Lehmann's bounds on two ¹E′ levels of He₃⁴⁺ (equilateral triangle, R = 2 bohr)

Two electrons move in the continuum around fixed nuclei: He(1), He(2) and He(3) form an equilateral triangle of side R, where R = 2. In atomic units Ĥ = h₁ + h₂ + 1/r₁₂, with h = −∇²/2 − 2/r_He(1) − 2/r_He(2) − 2/r_He(3). Energies omit the nuclear repulsion, 3·4/2 = 6. The point group is D3h, with He(1) at (1.15, 0, 0), He(2) at (−0.58, 1.00, 0) and He(3) at (−0.58, −1.00, 0). In the sector ¹E′ (transforming like x), the levels are E₀ ≤ E₁ ≤ …, with each multiplet counted once. Enclose the lowest few together.

Energy bounds are rounded outwards (lower ones and ρ down, upper ones up), and certified gaps are rounded up. The height above E₀ and its percentage come from the printed bounds.

The states of h below −1.5 are counted by the eigenvalues above 1 of its Birman–Schwinger kernel. Expanding that in 1518 Sturmians, with a bound on the rest, shows that eigenvalue number 13 is at most 0.938, so there are only 12: 3×a₁′ + 3×e′ + a₂″ + e″. Gaussian orbitals |i⟩ approximate those, and a₂″ + 3×a₁′ + a₂′ + 3×e′ + e″ more allow for correlation. Bounds on their residuals prove h ≥ Σ eᵢ|i⟩⟨i| − 1.5(1 − P), where P projects on all 25. These are the main ones used below, with their radius about the centre of charge and their e:

orbital | √⟨r²⟩ | e
1a₁′ | 1.21 | −4.389
1e′ | 1.39 | −3.784
2a₁′ | 2.01 | −2.064
2e′ | 2.0 | −2.052
3a₁′ | 2.3 | −1.833
3e′ | 2.9 | −1.600

Without repulsion a configuration has its bare energy, the sum of its e. A state with an electron outside P is only known to lie above −4.389 − 1.5 = −5.889, a ceiling on every bound from these orbitals. Bazley's projection restores part of the repulsion: by Cauchy–Schwarz, 1/r₁₂ is at least the operator that is (Q r₁₂ Q)⁻¹ on a set Q of configurations and 0 elsewhere, so that replacement lowers every level.

Alone in Q, a configuration is lifted by 1/⟨r₁₂⟩, which is less than its true ⟨1/r₁₂⟩, while the others stay at their bare energies. The lowest few are:

sector | configuration | bare | ⟨r₁₂⟩ | bare + 1/⟨r₁₂⟩ | ⟨1/r₁₂⟩
¹E′ | 1a₁′ 1e′ | −4.389 − 3.784 = −8.173 | 1.339 | −7.43 | 1.05
¹E′ | (1e′)² | −3.784 − 3.784 = −7.568 | 1.792 | −7.01 | 0.794
¹E′ | 1a₁′ 2e′ | −4.389 − 2.052 = −6.441 | 2.115 | −5.97 | 0.627
¹E′ | 1a₁′ 3e′ | −4.389 − 1.600 = −5.989 | 2.927 | −5.65 | 0.448
¹E′ | 1e′ 2a₁′ | −3.784 − 2.064 = −5.848 | 2.121 | −5.38 | 0.647
¹E′ | 1e′ 2e′ | −3.784 − 2.052 = −5.836 | 2.226 | −5.39 | 0.601
¹E′ | 1e′ 3a₁′ | −3.784 − 1.833 = −5.617 | 2.503 | −5.22 | 0.527

That projection supplies a ρ ≤ Eₙ. Take the lowest n Ritz functions ψ of K correlated Gaussians, with upper bounds λ and residuals r = (Ĥ − λ)ψ. If their matrix of (Ĥ − x)(Ĥ − ρ) has k negative eigenvalues, then at least k levels lie between x and ρ, so Eₙ₋ₖ > x. That is Lehmann's bound. Even with half its kinetic energy, h is certified to stay above −6.9. So with T the electrons' kinetic energy and any s > 0, Ĥ + c ≥ (T + s)/2 for c = 13.8 + s/2. Dividing the product by Ĥ + c gives a weighted bound, in which (ρ + c)μ takes the place of ‖r‖² when x is near λ, for a certified μ ≥ 2⟨r|(T + s)⁻¹|r⟩. For comparison, "one by one" estimates the gap from applying that to single functions from the top down, each taking as its ρ the better of the result for the level above and Bazley's bound on it.

¹E′ has 6·6 (a₁′⊗e′) + 6·7/2 (e′⊗e′) + 6·1 (e′⊗a₂′) + 2·2 (a₂″⊗e″) + 2·3/2 (e″⊗e″) = 70 configurations. With Q made from the lowest orbitals:

orbitals | size of Q | E₀ ≥ | E₁ ≥ | E₂ ≥
3 | 2 | −7.446 | −6.857 | −6.441
5 | 3 | −7.445 | −6.851 | −6.441
8 | 9 | −7.436 | −6.829 | −5.989
12 | 17 | −7.424 | −6.815 | −5.943
16 | 27 | −7.423 | −6.804 | −5.930
25 | 70 | −7.396 | −6.750 | −5.901

Take n = 2, ρ = −5.901, s = 2 and c = 14.8. In brackets is each Ritz value's gap to its weighted lower bound, with both rounded outwards:

K | λ₀ | λ₁ | seconds
8 | −7.351 (0.313) | −6.643 (0.792) | 0.3
16 | −7.367 (0.087) | −6.671 (0.220) | 0.6
32 | −7.373 (0.018) | −6.680 (0.044) | 1.6
64 | −7.3743 (0.0026) | −6.6815 (0.0067) | 6.5
128 | −7.37450 (0.00029) | −6.68176 (0.00071) | 28
256 | −7.374517 (0.000033) | −6.681786 (0.000099) | 100

At K = 256, the certified gaps compare with the estimates from the matrix's diagonal alone:

level | ‖r‖²/(ρ − λ) | unweighted gap | μ(ρ + c)/(ρ − λ) | weighted gap | one by one
E₀ | 0.103/1.473517 ≈ 0.070 | 0.071 | 5.30×10⁻⁶·8.899/1.473517 ≈ 3.2×10⁻⁵ | 0.000033 | 6.2×10⁻⁵
E₁ | 0.108/0.780786 ≈ 0.14 | 0.14 | 8.65×10⁻⁶·8.899/0.780786 ≈ 9.9×10⁻⁵ | 0.000099 | 9.9×10⁻⁵

level | leading configurations (uncertified) | best enclosure | height above E₀
E₀ | 1a₁′ 1e′ 74%, (1e′)² 25% | [−7.374550, −7.374517] | —
E₁ | (1e′)² 70%, 1a₁′ 1e′ 23% | [−6.681885, −6.681786] | [0.692632, 0.692764] (±0.0095%)